The best order of 6 unequal ions on a ring

6 classical particles move on a circle of radius 1: 1 of kind A (charge q = 1), 1 of kind B (charge q = 2), 2 of kind C (charge q = 3), 1 of kind D (charge q = 4) and 1 of kind E (charge q = 6). A pair at chord distance r adds qq′/r. Find the order in the ground state, and enclose its energy E₀.

Bounds, including the cost of other orders, are rounded outwards (lower ones down, upper ones up), and the closest rival's energy down and its slack up. Percentages come from the printed bounds.

Clusters first. Each pair is best off diametrically opposite, which gives AB 1 × 1, AC 2 × 1.5, AD 1 × 2, AE 1 × 3, BC 2 × 3, BD 1 × 4, BE 1 × 6, CC 1 × 4.5, CD 2 × 6, CE 2 × 9, DE 1 × 12. So E₀ ≥ 71.5. The sum of a triple's three such pair energies has the minimum (certified as below) ABC 6.228 (×2), ABD 7.859 (×1), ABE 11.073 (×1), ACC 8.437 (×1), ACD 10.611 (×2), ACE 14.895 (×2), ADE 18.665 (×1), BCC 12.079 (×1), BCD 14.893 (×2), BCE 20.409 (×2), BDE 24.912 (×1), CCD 19.019 (×1), CCE 25.733 (×1), CDE 30.938 (×2). Each pair lies in 4 triples, and dividing the total by 4 gives E₀ ≥ 80.93. The 15 clusters of 4, divided by 6, give 88.46. The 6 clusters of 5, divided by 4, give 94.82.

In a fixed cyclic order a pair's angle θ stays between 0 and 2π, and with r = 2 sin(θ/2) its energy has a second derivative of at least (1/8)qq′. Under shifts δ with Σqδ = 0, the pairs' Taylor terms ½ × (1/8)qq′(δ − δ′)² add up to (19/16)Σqδ², as Σq = 19. So trial angles with net torques G (per radian) bound their whole order by E ≥ E_trial − Σ (4/19)G²/q. Take ADCCBE at 0, 50.7, 117.3, 177.4, 230.7, 300.1 degrees. For each later particle, a row gives the distance, the pair energy and the torque on that particle, each calculated from the angles.
A₁ | 0.856, 4.671296, 4.93 | 1.708, 1.75643, 0.535 | 1.999, 1.500386, 0.017 | 1.807, 1.106551, −0.262 | 0.998, 6.009085, −5.215
D₂ | 1.098, 10.928508, 8.319 | 1.788, 6.713188, 1.685 | 2, 4, 0 | 1.644, 14.595982, −5.053
C₃ | 1.002, 8.98642, 7.767 | 1.672, 3.589344, 1.179 | 1.999, 9.002687, −0.11
C₄ | 0.897, 6.688378, 6.664 | 1.755, 10.255652, 2.802
B₅ | 1.139, 10.539638, 7.611
particle | G | slack
A₁ | −0.005 | 5.3×10⁻⁶
D₂ | −0.021 | 2.3×10⁻⁵
C₃ | 0.018 | 2.3×10⁻⁵
C₄ | 0.003 | 6.3×10⁻⁷
B₅ | −0.03 | 9.5×10⁻⁵
E₆ | 0.035 | 4.3×10⁻⁵
The rows' pair energies sum to 15.043748 + 36.237678 + 21.578451 + 16.94403 + 10.539638. The minimum for ADCCBE is therefore in [100.34335, 100.34355].

trial for ADCCBE | lower | upper | gap/E₀
equal spacing | 95.9 | 101.1 | 5.2%
equilibrium rounded to 5° | 100.271 | 100.367 | 0.096%
equilibrium rounded to 1° | 100.321 | 100.348 | 0.027%
equilibrium rounded to 0.1° | 100.34335 | 100.34355 | 0.00020%
Measured from the final upper bound, the cluster bounds leave 29%, 19%, 12% and 5.5%.

The closest rival, ACCDBE, taken at 0, 44.5, 104.6, 171.2, 231, 301, has the torques −0.003, −0.007, −0.013, −0.001, 0.007, 0.017, so it can't go below its energy less its slack, 100.34697 − 0.00004 = 100.34693. Certifying all 30 orders (up to rotation and reflection) at their equilibria, in interval arithmetic, took 0.05 s. The table has the lowest 14 and the highest two.
rank | order | spacings, each to the nearest degree | E, at least
1 | ADCCBE | 51, 67, 60, 53, 69, 60 | 100.343518
2 | ACCDBE | 44, 60, 67, 60, 70, 59 | 100.34696
3 | ACDCBE | 45, 67, 67, 54, 70, 59 | 100.3535
4 | ADBCCE | 51, 58, 53, 60, 78, 60 | 100.3975
5 | ACDBCE | 45, 66, 59, 53, 78, 59 | 100.3987
6 | ADCBCE | 51, 66, 52, 53, 78, 60 | 100.4140
7 | ACBDCE | 44, 52, 59, 67, 79, 59 | 100.4240
8 | ACEBCD | 44, 78, 70, 53, 66, 49 | 100.4311
9 | ABDCCE | 38, 58, 67, 61, 78, 58 | 100.4328
10 | ACCEBD | 43, 60, 78, 70, 59, 49 | 100.4386
11 | ACBECD | 43, 53, 69, 79, 67, 49 | 100.462
12 | ACDBEC | 43, 66, 60, 70, 78, 43 | 100.469
13 | ABECCD | 37, 69, 78, 61, 66, 48 | 100.475
14 | ABCDCE | 37, 52, 66, 68, 78, 58 | 100.475
29 | ABCDEC | 36, 52, 67, 86, 77, 42 | 100.718
30 | ABCEDC | 36, 52, 78, 86, 66, 42 | 100.724
The first equilibrium's energy is at most 100.343519. So 100.343518 ≤ E₀ ≤ 100.343519, and the ground state is ADCCBE. Any inequivalent order costs at least 0.0034 more, about 0.0034% of E₀.